Bounds on the spin states of a dimer of corner-sharing t₂g ions with six electrons

The cluster has six orbitals and six electrons, with model parameters in eV:
- ions A and B: orbitals xz, yz and xy at ε = 0, with xz raised by 1; U = 5, J = 0.8
Each atom has Σ εᵢnᵢ + U Σ nᵢ↑nᵢ↓, plus Kanamori's (U − 5J/2)nᵢnⱼ − 2J Sᵢ·Sⱼ + J(c†ᵢ↑c†ᵢ↓cⱼ↓cⱼ↑ + h.c.) for each pair of its orbitals. The hopping −t Σσ (c†ᵢσ cⱼσ + h.c.) has t = 0.4 for A(xz)–B(xz) and A(yz)–B(yz).

E(S) is this finite model's lowest energy with total spin S, measured from 17.6 eV, the rounded minimum without hopping. Which spin is lowest, and how much of the Hilbert space does a proof need?

Bounds are rounded outwards (lower ones down, upper ones up, after a tiny safety margin that can shift even round values). Differences and percentages come from the printed numbers, and those marked ≤ are rounded up.

Write n(s) for an atom with n electrons and spin s. The atomic multiplets used below are
- A and B: 1(1/2) at 0; 2(1) at 2.6 and 3.6; 2(0) at 4.2 and 5.2; 3(3/2) at 8.8; 3(1/2) at 10.719, 11.2 and 13.281; 4(1) at 20.6 and 21.6; 4(0) at 22.2 and 23.2; 5(1/2) at 36

Sort the states of spin S into classes by the multiplet on each atom, merging classes that differ by a symmetry of the bond pattern. If a state's parts have lengths xₖ, then ⟨H⟩ ≥ Σ fₖxₖ² − 2Σ τₖₗxₖxₗ, where fₖ is class k's atomic energy and τₖₗ, for l < k, is the norm of the hopping between two classes. So this comparison matrix's lowest eigenvalue bounds E(S) from below. H also conserves the parity of the electron count in each of {A(xz), B(xz)}, {A(yz), B(yz)}, A(xy) and B(xy), so each parity sector can have its own matrix, and E(S) is at least the least of their bounds. Numerically a lowest state lies in (even, even, odd, odd) for S = 0 and 3. There the matrix has 10 classes for S = 0 and one class for S = 3.

class | A B | f | τ to earlier rows, S = 0 | τ to earlier rows, S = 3 | x² at the bound, S = 0 | true weight
1 | 3(3/2) 3(3/2) | 0 | – | – | 0.979 | 0.980
2 | 3(1/2) 3(1/2) | 3.838 | – | no such state | 0.0001 | 0.0001
3 | 3(1/2) 3(1/2) | 4.8 | – | no such state | 0.0004 | 0.0002
4 | 3(1/2) 3(1/2) | 6.4 | – | no such state | 0.0002 | 0.0001
5 | 4(1) 2(1) | 20.6 + 3.6 − 17.6 = 6.6 | 0.653 to 1, 0.216 to 2, 0.462 to 3, 0.490 to 4 | no such state | 0.010 | 0.010
6 | 4(1) 2(1) | 21.6 + 2.6 − 17.6 = 6.6 | 0.653 to 1, 0.216 to 2, 0.462 to 3, 0.490 to 4 | no such state | 0.010 | 0.010
7 | 3(1/2) 3(1/2) | 8.962 | 0.216 to 5, 0.216 to 6 | no such state | 0.00002 | 0.00002
8 | 4(0) 2(0) | 22.2 + 5.2 − 17.6 = 9.8 | 0.125 to 2, 0.800 to 3, 0.283 to 4, 0.125 to 7 | no such state | <10⁻⁵ | <10⁻⁵
9 | 4(0) 2(0) | 23.2 + 4.2 − 17.6 = 9.8 | 0.125 to 2, 0.800 to 3, 0.283 to 4, 0.125 to 7 | no such state | <10⁻⁵ | <10⁻⁵
10 | 5(1/2) 1(1/2) | 18.4 | 0.490 to 5, 0.490 to 6, 0.283 to 8, 0.283 to 9 | no such state | 0.00003 | 0.00003

With their entries unrounded, the matrices' lowest eigenvalues are at least −0.1312 and −0.0001. Next, keep all states below a cut in f. Alone they give an upper bound. Keeping their coupling to the rest, whose own block is replaced by floors from its comparison matrix, gives a lower bound. For S = 0 the cuts keep 1, 1, 34 and 121 of 175 states. The last row is a verified diagonalization, and the others took 0.6 s in all.

method | E(0) | E(1) | E(2) | E(3)
classes by charge alone | ≥ −0.327 | ≥ −0.326 | ≥ −0.113 | ≥ −0.001
classes by multiplet | ≥ −0.132 | ≥ −0.112 | ≥ −0.068 | ≥ −0.001
classes by multiplet and parity | ≥ −0.132 | ≥ −0.111 | ≥ −0.068 | ≥ −0.001
cut at 1 eV | [−0.132, 0.001] | [−0.111, 0.001] | [−0.068, 0.001] | [−0.001, 0.001]
cut at 3 eV | [−0.132, 0.001] | [−0.111, 0.001] | [−0.065, 0.001] | [−0.001, 0.001]
cut at 6 eV | [−0.132, 0.001] | [−0.111, 0.001] | [−0.065, 0.001] | [−0.001, 0.001]
cut at 10 eV | [−0.130, −0.129] | [−0.109, −0.107] | [−0.065, −0.064] | [−0.001, 0.001]
all states | [−0.1299, −0.1298] | [−0.1083, −0.1082] | [−0.0649, −0.0648] | [−0.0001, 0.0001]

For S = 0 the multiplet bound in the sector shown misses the last row's upper end by 0.0014 eV, or 1.1% of |E(0)|, which measures the gain from hopping. Making the true state's couplings between classes all negative changes nothing, so the slack comes from its parts not attaining the norms and floors. The ground state is a singlet, and the triplet is 21.5 to 21.7 meV higher. Given its upper bound, the rows down to classes by multiplet already exclude the other spins shown. Successive intervals from S = 0 are in the ratio 1 : 2.01 : 3.00, where a Heisenberg coupling gives 1 : 2 : 3 and pure double exchange gives equal ones.

With every hopping scaled, the bound by multiplet and parity and a numerical eigenvector give these brackets.

factor | E(0) | E(1) | E(2) | E(3) | width/|E(0)|
0.25 | [−0.00809, −0.00808] | [−0.00675, −0.00673] | [−0.00406, −0.00404] | [−0.00001, 0.00001] | ≤0.13%
0.5 | [−0.03245, −0.03236] | [−0.02711, −0.02696] | [−0.01634, −0.01617] | [−0.00001, 0.00001] | 0.28%
1.5 | [−0.3004, −0.2936] | [−0.258, −0.244] | [−0.160, −0.146] | [−0.00001, 0.00001] | 2.3%
2 | [−0.547, −0.524] | [−0.483, −0.439] | [−0.303, −0.260] | [−0.00001, 0.00001] | 4.4%